Γ₈⊗t₂ Jahn–Teller model: third level of a sector

An electronic quartet is coupled to three degenerate vibrations aᵢ through Hermitian 4×4 matrices with ΓᵢΓₖ + ΓₖΓᵢ = 2δᵢₖ. Their number of quanta, N = Σaᵢ†aᵢ, has no cut-off, and in units of one quantum
H = N + 1.5ΣᵢΓᵢ(aᵢ + aᵢ†).
Enclose the third-lowest eigenvalue E among the states that H connects to a state with no quanta.

Bounds are rounded outwards (lower ones down, upper ones up). Gaps come from the printed numbers.

With A = ΣΓᵢaᵢ, anticommutation gives AA† + A†A = 2N + 3. So repeated A† generates a chain from N = 0, along which A†A takes the values 0, 3, 2, 5, 4, …. In this chain d(n) = ⟨n|H|n⟩ and β(n) = ⟨n−1|H|n⟩², counting sites from 0.
d(2j) = 2j, β(2j) = 2.25(2j).
d(2j+1) = 2j + 1, β(2j+1) = 2.25(2j+3).
Thus d = 0, 1, 2, 3, 4, 5, 6, 7, … and β = 0, 6.75, 4.5, 11.25, 9, 15.75, 13.5, 20.25, ….

For any weight q > 0, a link can lower the energy by at most qψ(n)² + (β/q)ψ(n−1)², by a completed square. So H ≥ diag R, with R(n) = d(n) − q(n) − β(n+1)/q(n+1) and q(0) = 0. For the tail, q(2j) = 0.625(2j) and q(2j+1) = 0.5(2j+3) give
R(2j) = 2j − 0.625(2j) − 4.5 = 0.75j − 4.5,
R(2j+1) = 2j + 1 − 0.5(2j+3) − 3.6 = j − 4.1.
Beyond site 15, R(n) ≥ R(16) = 1.5 ≥ x = −0.764, so there the pivots of H − x, eliminated inwards by p(n) = d(n) − x − β(n+1)/p(n+1), are at least q(n). From q(16) = 10, rounding down:
p(15): 15.764 − 36/10 → 12.164
p(14): 14.764 − 38.25/12.164 → 11.619
p(13): 13.764 − 31.5/11.619 → 11.052
p(12): 12.764 − 33.75/11.052 → 9.71
p(11): 11.764 − 27/9.71 → 8.983
p(10): 10.764 − 29.25/8.983 → 7.507
p(9): 9.764 − 22.5/7.507 → 6.766
p(8): 8.764 − 24.75/6.766 → 5.106
p(7): 7.764 − 18/5.106 → 4.238
p(6): 6.764 − 20.25/4.238 → 1.985
p(5): 5.764 − 13.5/1.985 → −1.038
p(4): 4.764 + 15.75/1.038 → 19.937
p(3): 3.764 − 9/19.937 → 3.312
p(2): 2.764 − 11.25/3.312 → −0.633
p(1): 1.764 + 4.5/0.633 → 8.873
p(0): 0.764 − 6.75/8.873 → 0.003
With two negative pivots, Sylvester's law of inertia allows at most two levels below x, so E ≥ −0.764.

Cutting the chain after site 15 can only raise each level (Ritz). At x = −0.762, rounding up:
p(15): 15.762 → 15.762
p(14): 14.762 − 38.25/15.762 → 12.336
p(13): 13.762 − 31.5/12.336 → 11.209
p(12): 12.762 − 33.75/11.209 → 9.752
p(11): 11.762 − 27/9.752 → 8.994
p(10): 10.762 − 29.25/8.994 → 7.51
p(9): 9.762 − 22.5/7.51 → 6.766
p(8): 8.762 − 24.75/6.766 → 5.105
p(7): 7.762 − 18/5.105 → 4.237
p(6): 6.762 − 20.25/4.237 → 1.983
p(5): 5.762 − 13.5/1.983 → −1.045
p(4): 4.762 + 15.75/1.045 → 19.834
p(3): 3.762 − 9/19.834 → 3.309
p(2): 2.762 − 11.25/3.309 → −0.637
p(1): 1.762 + 4.5/0.637 → 8.827
p(0): 0.762 − 6.75/8.827 → −0.002
Three are negative, so E < −0.762.

Likewise, with more digits and enough sites to converge, for levels 1 to 4:
level | uncoupled | lower | upper
1 | 0 | −3.0967 | −3.0966
2 | 1 | −1.9651 | −1.9650
3 | 2 | −0.7631 | −0.7630
4 | 3 | 0.4961 | 0.4962
Levels 1 and 2 stay at least 1.13 apart.

Levels 2 to 4 have the mean spacing D ≈ 1.23. Each row is a separate certificate, whose pivots keep more digits than the worked ones.
last site kept | lower (pivots) | upper (chain cut there) | gap/D | time
2 | −3.10 (tail) | 4.41 | 6.1 | 3 ms
4 | −2.25 (tail) | 2.22 | 3.6 | 3 ms
8 | −0.90 | −0.50 | 0.33 | 4 ms
12 | −0.769 | −0.757 | 0.0098 | 3 ms
16 | −0.763050 | −0.763022 | 2.3e-5 | 4 ms
20 | −0.763036759 | −0.763036740 | 1.5e-8 | 4 ms
(tail): set by the least R further out.

The uncertified eigenvector's largest weights are 17% on site 7, 15% on site 6 and 14% on site 0, with ⟨N⟩ ≈ 4.93.